O(3) quantum rotors on the sodalite net

Each site of the infinite sodalite net (the corners and edges of space-filling truncated octahedra) has a unit vector n with 3 components, whose squared angular momentum L² has levels l(l + 1). A site has 4 neighbours.
H = ½ Σ L_i² − 2 Σ_⟨ij⟩ n_i·n_j.
Bound the ground-state energy per site, e.

Bounds are rounded outwards (lower ones down, upper ones up). Gaps come from the printed bounds.

Write the coupling as −4n·γn, where the matrix γ has 1/4 on bonds. Then −1 ≤ γ ≤ 1, and dropping L² gives e ≥ −4. Next give each bond the share |γ_ij| of its ends' kinetic energy. Its ground state is rotation invariant, and there it is |γ_ij| times the pendulum L² − 8 cos θ, with cos θ = n_i·n_j, which is tridiagonal on the zonal harmonics C_l, since cos θ C_l = ((l + 1)C_(l+1) + l C_(l−1))/(2l + 1). Its off-diagonal entries are negative, so putting any positive numbers in place of the C_l bounds it by the least ratio of a row's value to its C_l. Successive ratios C_l/C_(l−1) = 0.565, 0.338, 0.219, 0.178, 1, 1, … give at least −4.524. The shares add up to ½ per site, so e ≥ −2.262.

Completing a square gives L_i² ≥ div F_i − F_i² for any tangent field F_i. For a matrix B = b(γ), let F_i be the part of (Bn)_i tangent to the sphere, and s = n_i·(Bn)_i. Then L_i² ≥ 2(B_ii − s) + s² − (Bn)_i², and s² − 2s ≥ −1. What is left of H is a quadratic form in unit vectors, which its extreme eigenvalue bounds, so
e ≥ tr b − 1/2 − ½ max(b² + 8γ),
with the trace taken per site and the maximum over −1 ≤ γ ≤ 1. Closed walks give tr γ² = 4/4² = 1/4, tr γ⁴ = 32/4⁴ and tr γ⁶ = 312/4⁶, while tr γ = tr γ³ = tr γ⁵ = 0.
b = 2.31 − 1.73γ has tr b = 2.31 and b² + 8γ = 5.3361 + 0.0074γ + 2.9929γ² ≤ 8.337, so e ≥ −2.359.
b = 2.8 − 1.7γ − 0.85γ² has tr b = 2.5875 and b² + 8γ = 7.84 − 1.52γ − 1.87γ² + 2.89γ³ + 0.7225γ⁴ ≤ 8.063, so e ≥ −1.944.
b = 2.83 − 1.41γ − 0.75γ² − 0.51γ³ has tr b = 2.6425 and b² + 8γ = 8.0089 + 0.0194γ − 2.2569γ² − 0.7716γ³ + 2.0007γ⁴ + 0.765γ⁵ + 0.2601γ⁶ ≤ 8.026, so e ≥ −1.871.
The spherical model's b = √(8 − 8γ) has tr b ≥ 2.7167 by Gauss quadrature, so e ≥ −1.784, which is the spin-wave energy less 1/2.

From above, independent rotors with |ψ|² = exp(κ cos θ) have ⟨cos θ⟩ = m(κ) = coth κ − 1/κ and energy ¼κm − 4m². At κ = 5.1, m = 0.8040 and e ≤ −1.560. The bound from a Jastrow state, |ψ|² = exp(−0.49 × potential energy), is only −0.562.

The table collects the lower bounds, by the degree of b. Gaps to −1.560 are relative to the best trial state's |e|, 1.560.
method | e ≥ | gap | seconds
single bonds | −2.262 | 45% | –
degree 1 | −2.359 | 51% | 0.005
degree 2 | −1.944 | 25% | 0.01
degree 3 | −1.871 | 20% | 0.01
degree 5 | −1.809 | 16% | 0.02
degree 8 | −1.790 | 15% | 0.06
square root | −1.784 | 14% | 0.09
So −1.784 ≤ e ≤ −1.560. Second-order perturbation theory gives −(2 × 4)/6 ≈ −1.333, above a trial state. Spin waves give −4 + 2.717 ≈ −1.28, above a trial state.

With the coupling scaled, and the better lower bound's gap relative to the size of the upper bound:
factor | e ≥ (bonds) | e ≥ (square root) | e ≤ | state | gap
1/8 | −0.0790 | −0.0318 | −0.0196 | Jastrow | 62%
1/4 | −0.279 | −0.142 | −0.069 | Jastrow | 106%
1/2 | −0.855 | −0.579 | −0.401 | product | 44%
2 | −5.432 | −4.658 | −4.383 | product | 6.3%
4 | −12.26 | −11.07 | −10.72 | product | 3.3%
16 | −56.28 | −53.64 | −53.06 | product | 1.1%